Is there a gap in a weighted Motzkin chain?

Each site of an infinite chain has the states |0⟩, |u⟩, |d⟩, and H = Σhᵢ, where hᵢ acts on 2 consecutive sites as P₁ + P₂ + P₃, with orthogonal projectors on
P₁: |0u⟩ − 4|u0⟩
P₂: |d0⟩ − 4|0d⟩
P₃: 2|00⟩ − 3|ud⟩
Bound Δ, the infimum of the positive spectrum over all finite defects and domain walls between zero-energy states.

All bounds are rounded outwards (lower ones down, upper ones up). The percentage width comes from the printed bounds.

The moves conserve the count N(u) − N(d). Up to period 3, the repeating patterns on which no term acts are u and d.

Upper bounds. H maps a finite defect in such patterns only to other shapes and positions of it, and any positive level among these is at least Δ (z is the Bloch phase per step, tried at ±1). A search of hundreds of defects for low levels gave these examples:
- …uuu 0 uuu… only hops, in steps of 1. On it 17H = 17 − 4z − 4z⁻¹. At z = 1 this is 9/17.
- …ddd 0d0du0 uuu… reaches more than 1000 shapes. Keeping 3, 10, 40, 200, 1000 of them, always adding the narrowest neighbour (widths up to 6, 6, 6, 8, 12), and minimizing ⟨H²⟩/⟨H⟩, which ignores zero modes, gives Δ ≤ 1.65, 0.752, 0.363, 0.350, 0.350.

On 3 sites, h₁+h₂ splits the strings on which it acts into connected classes:
000 0ud u0d ud0: [[136,−102,0,−102], [−102,166,−52,0], [0,−52,416,−52], [−102,0,−52,166]]/221, eigenvalues 0, 166/221, 276/221, 2
00u 0u0 u00 uud udu (and 1 more with this spectrum): [[81,−52,0,0,−102], [−52,221,−52,0,0], [0,−52,276,−102,0], [0,0,−102,153,0], [−102,0,0,0,153]]/221, eigenvalues 0, 0.410, 0.877, 1.12, 1.59
0uu u0u uu0 (and 1 more with this spectrum): [[1,−4,0], [−4,17,−4], [0,−4,16]]/17, eigenvalues 0, 13/17, 21/17
0du d0u du0: [[16,−4,0], [−4,2,−4], [0,−4,16]]/17, eigenvalues 0, 16/17, 18/17

A short certificate, checked exactly, is M = 0.5{h₁,h₂} + 0.5{h₂,h₃} + {h₁,h₃} + ΣᵢΣ_P aᵢ(P) Pᵢ ≥ 0, where h = ΣP:
projector | a₁, a₂, a₃ | 1 − Σa
P₁ | 0.25, 0.47, 0.12 | 0.16
P₂ | 0.1, 0.5, 0.24 | 0.16
P₃ | 0.25, 0.35, 0.24 | 0.16
The anticommutators have total weight 1 at each distance up to 2, as in H², and farther terms commute and have products ≥ 0. So the translates of M add up to at most H² − 0.16H, and Δ ≥ 0.16.

Lower bounds. Let εₘ be the least nonzero level of m consecutive terms with open ends. Terms more than 1 apart commute, so their products are ≥ 0, and ‖h‖ ≤ 1. Squaring the block and adding its translates, as Knabe did, then gives Δ ≥ (mεₘ − 1)/(m − 1). Gosset and Mozgunov's weights j(m + 1 − j) on the terms give (28/27)(ε₆ − 3/28) at m = 6. More flexibly, a semidefinite program makes Σᵢⱼhᵢhⱼ/(m − |i − j|) − γΣhᵢ/m + Y⊗1 − 1⊗Y ≥ 0 on the block, where Y acts on the excited states of m − 1 terms, within each class of strings that they connect. Over all translates Y cancels and only distant products are missing, so H² ≥ γH and Δ ≥ γ.
m | largest matrix | εₘ ≥ | in the class of | Knabe | Gosset–Mozgunov | unknowns in Y | γ | seconds
2 | 5 | 0.4100 | 00u | none | none | 3 | fails (≈ −0.054) | 0.01
3 | 12 | 0.3486 | 000u | 0.0229 | 0.0675 | 35 | 0.265 | 0.04
4 | 30 | 0.3289 | 0000u | 0.1052 | 0.153 | 300 | 0.289 | 0.1
5 | 76 | 0.3171 | 00000u | 0.146 | 0.190 | 2394 | 0.289 | 3
6 | 196 | 0.3100 | 000000u | 0.172 | 0.210 | – | not run | 0.1

What mattered at m = 4. Each version of that inequality is limited by a worst block state (uncertified), whose products at distance 0, 1, … add up to about the best γ, in units of its energy. With Y = 0 it has 15, 35, 35, 15% of its energy on successive terms (averaged over degenerate states), whereas Y forces equal shares.
version | % of its energy in the leading parts of h | products by distance | γ
Y = 0 | P₁: 33.6, P₂: 33.6, P₃: 32.8 | 1.000, −0.915, 0.036, 0.0001 | 0.120
no products beyond distance 1 | P₃: 42, P₁: 29, P₂: 29 | 1.000, −0.840 | 0.160
full | P₁: 35, P₂: 35, P₃: 30 | 1.000, −0.748, 0.037, 0.0002 | 0.289

So 0.289 ≤ Δ ≤ 0.350, a width of 17% of the upper bound.